Four protons and five neutrons in the 0d5/2 shell with a delta force: bounds on the lowest T = 1/2 level

Four protons and five neutrons occupy one j = 5/2 orbit, a finite basis of 12 states, as in the simplest model of ²⁵Mg on a ¹⁶O core. In MeV,
H = −2 n₀ − 1.63 n₁ − 0.46 n₂ − 0.91 n₃ − 0.19 n₄ − 1.43 n₅,
where n_J counts the pairs of angular momentum J = 0, …, 5 (isospin 1 for even J, 0 for odd). The pair energies are those of an attractive contact force whose spin-triplet strength is 1.5 times its singlet strength, scaled and rounded. Bound E, the lowest of the nine levels with isospin T = 1/2 and any total spin I.

After allowing for any numerical error, bounds are rounded outwards (lower ones down, upper ones up), and the certificate's collected terms down. Gaps and percentages come from the printed numbers.

⟨H⟩ depends only on the mean n_J ≥ 0, so minimizing it under any conditions that every state obeys bounds E from below. There are 9·8/2 = 36 pairs, so E ≥ 36·(−2) = −72. Written as a sum over pairs, T² fixes Y = n₀ + n₂ + n₄ at T(T + 1)/2 + 3·9·7/8 = 24. These sum rules give −67.56, at n₀ = 24 and n₁ = 12.

The square of the rank-k multipole operator (k = 1, …, 5) can't be negative. Recoupled into pairs, it is G_k = 9 + 2 Σ R_k(J) n_J ≥ 0, with R_k(J) = −6(−1)^J{5/2 5/2 J; 5/2 5/2 k} (a 6j symbol). The isovector one (k ≥ 1) is G′_k = 27 + 2 (Σ_(J even) − 3 Σ_(J odd)) R_k(J) n_J ≥ 0. The three holes form pairs too. In a channel of w = 2J + 1 (singlet) or 3(2J + 1) (triplet) states, reordering the operators counts h_J = n_J + w(1 − 2·9/12) ≥ 0 of them, so n₀ ≥ 3/2, n₁ ≥ 3/2, n₂ ≥ 15/2, n₃ ≥ 7/2, n₄ ≥ 27/2 and n₅ ≥ 11/2. The SO(5) quasi-spin Casimir gives n₀ = [(9 − v)(9 − v)/4 + t(t + 1) − 3/4]/6 at seniority v and reduced isospin t. State counting allows (v, t) = (1, 1/2) and (3, 1/2), with n₀ = 8/3 and 3/2, so n₀ ≤ 8/3.

Of these 17 inequalities the minimum violates nine. Each step imposes the violated one that raises the bound most. Only the closest runners-up are named, and bounds come from the unrounded minima.
1. Imposing n₀ ≤ 8/3 gives E ≥ −34.71, at n₀ = 8/3, n₁ = 12 and n₂ = 64/3. In its place, n₄ ≥ 27/2 would give −43.13, G₃ (which was −47) would give −45.49 and G′₅ (which was −72) would give −45.55.
2. G₄ = 9 + (42 n₀ − 6 n₁ − 21 n₂ + 19 n₃ − 7 n₄ + n₅)/21 is −73/7 there. Imposing G₄ ≥ 0 gives E ≥ −30.49, at n₀ = 8/3, n₁ = 12, n₂ = 239/42 and n₄ = 219/14. In its place, n₄ ≥ 27/2 would give −31.07, G₁ (which was −46) would give −31.09 and n₃ ≥ 7/2 would give −32.19.
3. Imposing n₃ ≥ 7/2 gives E ≥ −29.66, at n₀ = 8/3, n₁ = 17/2, n₂ ≈ 11.94, n₃ = 7/2 and n₄ = 263/28. In its place, G′₂ (which was −29) would give −29.69.
4. G₁ = 9 − (70 n₀ + 62 n₁ + 46 n₂ + 22 n₃ − 10 n₄ − 50 n₅)/35 is −26.6 there. Imposing G₁ ≥ 0 gives E ≥ −28.06, at n₀ = 8/3, n₂ ≈ 12.32, n₃ = 7/2, n₄ = 505/56 and n₅ = 17/2. In its place, n₄ ≥ 27/2 would give −28.55.
5. Imposing n₄ ≥ 27/2 gives E ≥ −27.29, at n₀ = 8/3, n₁ ≈ 2.24, n₂ = 47/6, n₃ = 7/2, n₄ = 27/2 and n₅ ≈ 6.26. In its place, G′₁ (which was −22) would give −27.48.
Now all 17 hold, and G₄ is no longer tight. For a certificate, subtract the conditions with rounded multipliers, collect terms, and give all 36 pairs the lowest coefficient:
H ≥ H − 1.4971 (8/3 − n₀) − 0.64857 h₃ − 0.0625 G₁ − 0.17 h₄ − 1.1414 (Y − 24)
≥ 27.4038 − 1.5193 n₀ − 1.5193 n₁ − 1.5193 n₂ − 1.5193 n₃ − 1.5193 n₄ − 1.5193 n₅
≥ 27.4038 − 36·1.5193 ≥ −27.30. The unrounded certificate, which isn't printed, proves the stronger −27.29.
Leaving out one group at a time, the linear program falls to −28.50 without the hole pairs, to −27.74 without seniority and to −27.45 without the odd-rank G_k, and can spare the G′_k or the even-rank G_k.

Trial states in this sector bound E from above. The one of seniority 1, with n_J ≈ 2.67, 1.71, 7.62, 4.00, 13.71, 6.29, gives E ≤ −26.86. The best T = 1/2 vector in 12 determinants (8 ms), with n_J ≈ 2.61, 1.84, 7.81, 3.72, 13.58, 6.44, gives E ≤ −26.98. The best vector's excess of 0.32 MeV over −27.30 comes from the certificate's terms (multiplier times value in the unrounded state), led by 0.64857·0.225 for h₃ (46%), 1.4971·0.0577 for (8/3 − n₀) (27%), 0.0625·1.00 for G₁ (20%) and 0.17·0.0832 for h₄ (4%). The other 3% is rounding.

For O of the form a†a†a† (T1) or a†a†a (T2), the three-body terms of O†O + OO† ≥ 0 cancel, which leaves 25 matrix conditions on the n_J, of size ≤ 6. Step 5 violates one, namely T2 at rank 1/2 and isospin 1/2. With all 25, a minimum (uncertified) has n_J ≈ 2.67, 2.23, 7.83, 3.50, 13.50, 6.27.
conditions | E ≥ | gap | time
sum rules | −67.56 | 2092% | <1 ms
linear program | −27.29 | 16% | <1 ms
+ T1 | −27.29 | 16% | 10 ms
+ T2 | −27.29 | 16% | 40 ms
Gaps to the upper bound are shares of the 1.94 MeV of binding below −25.04, the mean energy of all T = 1/2 states. So −27.29 ≤ E ≤ −26.98 MeV, with the lower bound from the unrounded certificate.

At fixed I, Σ J(J + 1) n_J is fixed too, and each spin gets its own two lower bounds and upper bound.
I | levels | linear program | + T1, T2 | E ≤
1/2 | 1 | −25.54 | −25.54 | −24.56
3/2 | 1 | −25.52 | −25.52 | −25.13
5/2 | 2 | −27.23 | −27.23 | −26.98
7/2 | 2 | −25.44 | −25.44 | −25.36
9/2 | 1 | −25.37 | −25.36 | −25.04
11/2 | 1 | −25.20 | −25.18 | −24.56
13/2 | 1 | −24.94 | −24.94 | −24.93
The lowest T = 1/2 level lies at or below −26.98. Run on all 7 possible spins, the linear program proves that it has I = 5/2, the least bound among the rest being −25.54 at I = 1/2. The least of all the spins' bounds, at I = 5/2, sharpens the result to E ≥ −27.23 MeV.